Ground-state energy of a 1:1:1 mixture of point ions with Z = 2, 3 and 8 in 2 dimensions

Classical point ions of the species P, Q and R, with charges Z = 2, 3 and 8, fill a plane in the proportions 1:1:1. The pair energy is Z_i Z_j/r. A rigid background of charge density −1 neutralizes them, so a formula unit takes the area 13. Bound E₀, the infimum of the energy per formula unit PQR over all periodic arrangements, with any cell.

Bounds are rounded outwards (lower ones down, upper ones up). Gaps and other differences come from the printed bounds.

Write 1/r = ∫ exp(−τr²) dτ/√(πτ). Each Gaussian is nonnegative and so is its transform, so it contributes at least the larger of 0 and ½[13π/τ − 77], from the mean density and ΣZ² = 77, before the background removes the first term. They cross at τ = (13/77)π. Integrating gives Onsager's smearing bound, E₀ ≥ −2 × 77 × √(13/77) ≥ −63.28.

Neutral crystals can coexist as thick slabs, and their energies add. The table gives Ewald energies per particle. It has the pure crystals and the best compounds tried (overall or for this composition), whose free parameters are tuned within a range.
formula | structure type | if unmixed | change | value, at most
P | triangular | – | – | −5.54517
Q | triangular | – | – | −10.18713
R | triangular | – | – | −44.36140
PR | checkerboard | −24.95329 | −0.10 | −25.05436
PQR | three-sublattice | −20.03123 | −0.028 | −20.05969
PR₂ | double rows (b/a = 3.75) | −31.42266 | −0.067 | −31.49000
P₂R | double rows (b/a = 2.63) | −18.48391 | −0.12 | −18.60201
P₂R | centred honeycomb | −18.48391 | −0.071 | −18.55452
Q₂R | double rows (b/a = 2.71) | −21.57855 | −0.060 | −21.63821
P₄R | squares in squares | −13.30842 | −0.084 | −13.39268
Q₄R | squares in squares | −17.02198 | −0.054 | −17.07615
The lowest combination with the right composition is (1/2) P₂R + (1/2) Q₂R, with E ≤ −60.3603. Here P₂R is c2mm with a = 3.021 and b/a = 2.63, P at (0, 0.288), R at (0, 0). Here Q₂R is c2mm with a = 3.217 and b/a = 2.706, Q at (0, 0.299), R at (0, 0).

More generally, replace each pair energy by a smooth h_ij(r) that is no larger. If the matrix of Fourier transforms ĥ_ij(k) is positive semidefinite, the sum of h over all pairs and self-pairs is a sum of squares over k, so keeping k = 0 alone gives E₀ ≥ [Σ n_i n_j ∫(h_ij − v_ij)/13 − Σ n_i h_ii(0)]/2, where n = 1, 1, 1 and v_ij is the true pair energy. A semidefinite program takes h_ij as a Gaussian-smoothed pair energy plus a polynomial in r² times a Gaussian, and interval arithmetic verifies it. Its dual is the relaxed optimum, a set of neighbour shells (uncertified, and counted only above 0.02 neighbours) that no crystal need have. The table has the nearest shell of the pairs with R. Gaps are relative to the size of the upper bound.
method | R around P | R around Q | R around R | lower bound | gap | seconds (per Gaussian width)
Gaussians | – | – | – | −63.28 | 4.8% | –
degree 3 | 3.04 at 2.33 | 3.64 at 2.52 | 2.42 at 3.14 | −60.537 | 0.29% | 1.4
degree 7 | 3.22 at 2.28 | 3.43 at 2.45 | 1.57 at 3.09 | −60.4187 | 0.097% | 2.4
degree 15 | 3.12 at 2.27 | 3.41 at 2.45 | 1.35 at 3.03 | −60.4078 | 0.079% | 3.8
degree 25 | 3.12 at 2.27 | 3.4 at 2.44 | 1.35 at 3.03 | −60.4076 | 0.078% | 9.0
So −60.4076 ≤ E₀ ≤ −60.3603. For comparison, P₂R has 2 P around P at 1.63, 3 R around P at 2.26–2.29 and 2 R around R at 3.02; Q₂R has 2 Q around Q at 1.82, 2 R around Q at 2.38 and 2 R around R at 3.22.

Do the species mix? For one species with Z = 1 at density 1, the same method proves an energy ε of at least −1.9605158 per particle. By scaling, a fully separated state, whatever its crystals, has E ≥ Σ n Z^(3/2) ε ≥ −60.0938, and the pure crystals above give E ≤ −60.0937. The combination above is lower, so mixing saves between 0.2665 and 0.3139 per formula unit.